Electrons at fillings 1/5, 2/5 and 2/3 of the n = 1 Landau level, with softened Coulomb repulsion

Spin-polarized electrons on the infinite plane are confined to the n = 1 Landau level, with ν particles per flux quantum. Lengths are in magnetic lengths ℓ, and energies in e²/ℓ. The Coulomb law is softened over a length 2. The pair potential is v(r) = 1/√(r² + 4), with transform v̂(k) = 2π exp(−2k)/k. The level's form factor is F = 1 − (1/2)x, with x = k². We bound ε, the least interaction energy per particle less the uniform mean field, in this projected model.

Bounds are rounded outwards: lower ones and their terms down, and upper ones (the trial states' energies) up. Gaps and percentages come from the printed numbers.

The guiding centres Rⱼ have a structure factor s = ⟨|Σⱼ exp(ik·Rⱼ)|²⟩/N ≥ 0, averaged over angles and without the mean density's peak. Write x = k² and [f] = ∫s f exp(−x/2) dx. A particle has on average aₘ = 2ν − 2(−1)ᵐ + [Lₘ] ≥ 0 partners of relative angular momentum m, with Laguerre's Lₘ(x). The statistics make aₘ = 0 for even m. Pairs of holes can't be negative in number either, so aₘ ≥ 8 − 4/ν for odd m. With U = (1 − (1/2)x)² v̂/(4π), ε = ε₀ + [U]/2, where ε₀ = −½∫U exp(−x/2) dx = −0.17213, rounded down. Since s ≥ 0, any W ≤ U has [W] ≤ [U]. A certificate is a W whose moment the constraints bound from below. Interval arithmetic proves each inequality for all x > 0.

Those are the pair constraints. For three-fermion operators O, ⟨O†O + OO†⟩ ≥ 0 gives matrix conditions on the same unknowns. T2 is for a pair with odd m and a hole with angular momentum j about it, up to some m + j. Its diagonal is aₘ/4 + [ψ] ≥ 1, where ψ = 2(i!/(i + l)!) xˡ Lᵢ⁽ˡ⁾(x)² exp(−x/2), i = min(m, j) and l = |m − j|. T1 is for three particles, up to some total angular momentum, and starts with 3a₁ + a₃ ≥ 16 − 16/(3ν).

ν = 1/5.
W = 0.02295L₀ + 0.01476L₁ + 0.01003L₂ + 0.00602L₃ + 0.00311L₄ + 0.00139L₅ + 0.00048L₆ + 0.00012L₇ = 0.05886 − 0.07599x + 0.07037x²/2 − 0.04616x³/6 + 0.02146x⁴/24 − 0.00679x⁵/120 + 0.00132x⁶/720 − 0.00012x⁷/5040 ≤ U

x | 0.5 | 1 | 1.5 | 2 | 5.1 | 7 | 11.5 | 15
U | 0.09670 | 0.01692 | 0.00220 | 0 | 0.00581 | 0.00595 | 0.00377 | 0.00236
W | 0.02875 | 0.01120 | 0.00219 | −0.00132 | 0.00576 | 0.00416 | 0.00297 | −0.01541

So [W] = 0.02856 − 0.11772ν + 0.01476a₁ + 0.00602a₃ + 0.00139a₅ + 0.00012a₇, and ε ≥ −0.17213 + 0.00250 = −0.16963.

ν = 2/5.
W = 0.00077L₀ + 0.00066L₂ + 0.00041L₃ + 0.0001L₄ − 0.00004L₆ = 0.0019 − 0.00271x + 0.00189x²/2 − 0.00001x³/6 − 0.0005x⁴/24 + 0.00024x⁵/120 − 0.00004x⁶/720 ≤ U

x | 0.5 | 1 | 2.1 | 4 | 7.9 | 10 | 14.2
U | 0.09670 | 0.01692 | 0.00005 | 0.00458 | 0.00560 | 0.00453 | 0.00263
W | 0.00078 | 0.00011 | 0.00003 | 0.00256 | 0.00554 | 0.00374 | 0.00138

So [W] = 0.00216 − 0.0038ν + 0.00041a₃, and ε ≥ −0.17213 + 0.00032 = −0.17181.

ν = 2/3.
W = 0.00082L₀ + 0.0007L₂ + 0.00046L₃ + 0.00012L₄ − 0.00004L₆ = 0.00206 − 0.00302x + 0.0022x²/2 − 0.00014x³/6 − 0.00048x⁴/24 + 0.00024x⁵/120 − 0.00004x⁶/720 ≤ U

x | 0.5 | 1 | 2.1 | 4 | 7.4 | 10 | 14.6
U | 0.09670 | 0.01692 | 0.00005 | 0.00458 | 0.00581 | 0.00453 | 0.00249
W | 0.00082 | 0.00010 | 0.00004 | 0.00279 | 0.00578 | 0.00297 | −0.00023

So [W] ≥ 0.00045 + 0.00046(a₃ − 2), and ε ≥ −0.17213 + 0.00022 = −0.17191.

Upper bounds come from Hartree–Fock states. Uniform occupation gives νε₀, and each density wave adds its direct energy less its exchange.

State | ν = 1/5 | ν = 2/5 | ν = 2/3
uniform occupation | −0.0344 | −0.0688 | −0.1147
stripes | −0.1439 (period 6.1) | −0.1566 (period 5.4) | −0.1629 (period 5.5)
triangular Wigner crystal | −0.1606 | −0.1614 | −0.1667 (of holes)
triangular crystal of 2-particle bubbles | −0.1456 | −0.1619 | −0.1662 (of holes)
triangular crystal of 3-particle bubbles | – | −0.1579 | −0.1619 (of holes)

Optimized lower bounds follow, first from the pair constraints up to a given m, and last with one group of them left out.

Constraints | ν = 1/5 | ν = 2/5 | ν = 2/3 | Time
s ≥ 0 alone | −0.1722 | −0.1722 | −0.1722 | –
m ≤ 1 | −0.1722 | −0.1722 | −0.1722 | 0.04 s
m ≤ 3 | −0.1713 | −0.1719 | −0.1720 | 0.05 s
m ≤ 5 | −0.1700 | −0.1719 | −0.1720 | 0.06 s
m ≤ 7 | −0.1696 | −0.1718 | −0.1719 | 0.07 s
m ≤ 11 | −0.1696 | −0.1718 | −0.1719 | 0.08 s
m ≤ 15 | −0.1695 | −0.1718 | −0.1719 | 0.1 s
m ≤ 19 | −0.1695 | −0.1718 | −0.1719 | 0.2 s
pairs and T1 to 15 | −0.1695 | −0.1717 | −0.1719 | 0.3 s
pairs and T2 to 4 | −0.1695 | −0.1717 | −0.1719 | 0.2 s
pairs and T2 to 10 | −0.1693 | −0.1713 | −0.1717 | 0.6 s
pairs and T1 to 15 and T2 to 16 | −0.1689 | −0.1705 | −0.1712 | 2.0 s
m ≤ 19 without the statistics' zeros | −0.1695 | −0.1719 | −0.1720 | –
m ≤ 19 without aₘ ≥ 0 | −0.1719 | −0.1720 | −0.1719 | –
m ≤ 19 without hole pairs | – | – | −0.1721 | –

With gaps relative to the best trial state's gain over uniform occupation:
At ν = 1/5, −0.1689 ≤ ε ≤ −0.1606 (6.6%); T1 and T2 close 6.7% of the gap that pairs leave.
At ν = 2/5, −0.1705 ≤ ε ≤ −0.1619 (9.2%); T1 and T2 close 13% of the gap that pairs leave.
At ν = 2/3, −0.1712 ≤ ε ≤ −0.1667 (8.7%); T1 and T2 close 13% of the gap that pairs leave.

The first amplitudes at the relaxations' optima are uncertified, and 0 means under 0.0005.

m | 1 | 3 | 5 | 7
pseudopotential Vₘ | 0.287 | 0.237 | 0.201 | 0.176
ν = 1/5: aₘ with pair constraints | 0 | 0 | 0 | 0.83
with T1 and T2 | 0 | 0 | 0.39 | 0.99
in the best trial state | 0.01 | 0.17 | 0.71 | 1.38
ν = 2/5: aₘ with pair constraints | 0.78 | 0 | 3.82 | 3.68
with T1 and T2 | 0.64 | 1.32 | 2.23 | 1.13
in the best trial state | 1.14 | 0.86 | 1.67 | 2.07
ν = 2/3: aₘ with pair constraints | 2.17 | 2.00 | 3.48 | 4.00
with T1 and T2 | 2.13 | 2.51 | 3.00 | 2.43
in the best trial state | 2.14 | 2.70 | 3.04 | 2.76